Critical couplings of the well r e^(−r) + r e^(−2r), from Birman–Schwinger traces

In the continuum in three dimensions, H = −∇² − g v(r) (ħ = 1, mass ½), with v(r) = r e^(−r) + r e^(−2r). Bound states with ℓ = 0 appear at couplings g₁ < g₂ < …. Bound the first two from the sums Tₙ = Σⱼ gⱼ⁻ⁿ, then repeat for v multiplied by e^(−r) and for v multiplied by r.

Bounds are rounded outwards (lower ones down, upper ones up). Percentages come from the printed numbers.

At zero energy the reduced radial function obeys f″ = −g v f. Starting from f(∞) = 1, it is regular when the Jost function D(g) = f(0) vanishes. In f = Σ(−g)ⁿfₙ, with f₀ = 1, each fₙ₊₁ is v fₙ integrated twice from infinity. With D = Σ(−g)ⁿdₙ:

v f₀ = r e^(−r) + r e^(−2r)
f₁ = (2 + r)e^(−r) + (1/4 + r/4)e^(−2r)
d₁ = 2 + 1/4 = 9/4 = 2.25
v f₁ = (2r + r²)e^(−2r) + (9r/4 + 5r²/4)e^(−3r) + (r/4 + r²/4)e^(−4r)
f₂ = (7/8 + r + r²/4)e^(−2r) + (7/27 + 47r/108 + 5r²/36)e^(−3r) + (7/512 + r/32 + r²/64)e^(−4r)
d₂ = 7/8 + 7/27 + 7/512 = 15869/13824 ≈ 1.147931
v f₂ = (7r/8 + r² + r³/4)e^(−3r) + (245r/216 + 155r²/108 + 7r³/18)e^(−4r) + (3773r/13824 + 403r²/864 + 89r³/576)e^(−5r) + (7r/512 + r²/32 + r³/64)e^(−6r)
f₃ = (53/324 + 65r/216 + r²/6 + r³/36)e^(−3r) + (1081/13824 + 433r/2304 + 109r²/864 + 7r³/288)e^(−4r) + (216677/21600000 + 261733r/8640000 + 88r²/3375 + 89r³/14400)e^(−5r) + (53/165888 + 65r/55296 + r²/768 + r³/2304)e^(−6r)
d₃ = 53/324 + 1081/13824 + 216677/21600000 + 53/165888 = 14522597/57600000 ≈ 0.2521284
d₄ ≈ 0.03065973, d₅ ≈ 0.002363654

Decimals are shown rounded, and later steps use unrounded values. D is the determinant Π(1 − g/gⱼ) of a positive kernel, so T₁ = d₁, T₂ = d₁T₁ − 2d₂, and so on by Newton's identities:

T₂ = 81/16 − 15869/6912 = 19123/6912 ≈ 2.766638
T₃ = 19123/3072 − 15869/6144 + 14522597/19200000 = 42225361/9600000 ≈ 4.398475
T₄ ≈ 9.896569 − 3.175910 + 0.5672889 − 0.1226389 ≈ 7.165309
T₅ ≈ 11.71318

Positivity means Tₙ^(−1/n) < g₁ < Tₙ₋₁/Tₙ. By Bonferroni's inequalities, the first zero of D cut off at order n is a lower bound for odd n and an upper one for even n. A validated node count gives 0.61133060 < g₁ < 0.61133061, and brackets give each printed bound's relative error, from the middle of that interval.

n | Tₙ^(−1/n) | Tₙ₋₁/Tₙ | zero at order n
1 | 0.444 (27%) | none | 0.444 (27%)
2 | 0.601 (1.7%) | 0.814 (33%) | 0.682 (12%)
3 | 0.61033 (0.16%) | 0.629 (2.9%) | 0.6077 (0.59%)
4 | 0.61121 (0.020%) | 0.6139 (0.42%) | 0.61151 (0.029%)
5 | 0.611314 (0.0027%) | 0.61174 (0.067%) | 0.6113247 (0.00097%)

Four traces also define a 2×2 Ritz problem, (T₁ − gT₂)(T₃ − gT₄) = (T₂ − gT₃)², or g² − 8.283095g + 4.698520 = 0. Its roots G₁ ≈ 0.61254 and G₂ ≈ 7.6706 give g₁ ≤ 0.6126, 2.0 times closer than T₃/T₄, and g₂ ≤ 7.68. Taking G₂⁻⁴ ≈ 0.000289 out of T₄ raises that trace's bound from 0.6112111 to g₁ ≥ 0.6112173, which removes 5.2% of its error. Taking G₁⁻² ≈ 2.6652 out of T₂ gives g₂ ≥ 3.13, which is 15% below the node count's g₂ ≈ 3.6788.

For v multiplied by e^(−r):
v f₀ = r e^(−2r) + r e^(−3r)
f₁ = (1/4 + r/4)e^(−2r) + (2/27 + r/9)e^(−3r)
d₁ = 1/4 + 2/27 = 35/108 ≈ 0.3240741
v f₁ = (r/4 + r²/4)e^(−4r) + (35r/108 + 13r²/36)e^(−5r) + (2r/27 + r²/9)e^(−6r)
f₂ = (7/512 + r/32 + r²/64)e^(−4r) + (146/16875 + 331r/13500 + 13r²/900)e^(−5r) + (7/5832 + r/243 + r²/324)e^(−6r)
d₂ = 7/512 + 146/16875 + 7/5832 = 5487679/233280000 ≈ 0.02352400
d₃ ≈ 0.0007335414, d₄ ≈ 0.00001265575
T₂ = 1225/11664 − 5487679/116640000 = 751369/12960000 ≈ 0.05797600
T₃ ≈ 0.01878852 − 0.00762352 + 0.00220062 ≈ 0.01336562
T₄ ≈ 0.004331453 − 0.001363828 + 0.0002377218 − 0.00005062301 ≈ 0.003154724
Then g² − 58.11620g + 227.8435 = 0, so 4.21952 ≤ g₁ ≤ 4.2281 and, from T₂, 22.1 ≤ g₂ ≤ 53.9.

For v multiplied by r:
v f₀ = r²e^(−r) + r²e^(−2r)
f₁ = (6 + 4r + r²)e^(−r) + (3/8 + r/2 + r²/4)e^(−2r)
d₁ = 6 + 3/8 = 51/8 = 6.375
v f₁ = (6r² + 4r³ + r⁴)e^(−2r) + (51r²/8 + 9r³/2 + 5r⁴/4)e^(−3r) + (3r²/8 + r³/2 + r⁴/4)e^(−4r)
f₂ = (57/8 + 21r/2 + 27r²/4 + 2r³ + r⁴/4)e^(−2r) + (1091/972 + 395r/162 + 163r²/72 + 47r³/54 + 5r⁴/36)e^(−3r) + (57/2048 + 21r/256 + 27r²/256 + r³/16 + r⁴/64)e^(−4r)
d₂ = 57/8 + 1091/972 + 57/2048 = 4118299/497664 ≈ 8.275260
d₃ ≈ 4.503118, d₄ ≈ 1.340972
T₂ = 2601/64 − 4118299/248832 = 5994389/248832 ≈ 24.09010
T₃ = 101904613/663552 − 70011083/1327104 + 4201949614037/311040000000 ≈ 114.3290
T₄ ≈ 728.8473 − 199.3519 + 28.70738 − 5.363889 ≈ 552.8389
Then g² − 3.120173g + 0.6016872 = 0, so 0.206230 ≤ g₁ ≤ 0.20651 and, from T₂, 1.24 ≤ g₂ ≤ 2.92.

In these two cases node counts give g₁ ≈ 4.22025 and 0.206251, and g₂ ≈ 25.925 and 1.4441, so g₂/g₁ goes from 6.02 to 6.14 and 7.00. Bargmann's 1/T₁ now falls short of g₁ by 27% and 24%, and T₂^(−1/2) by 1.6% and 1.2%.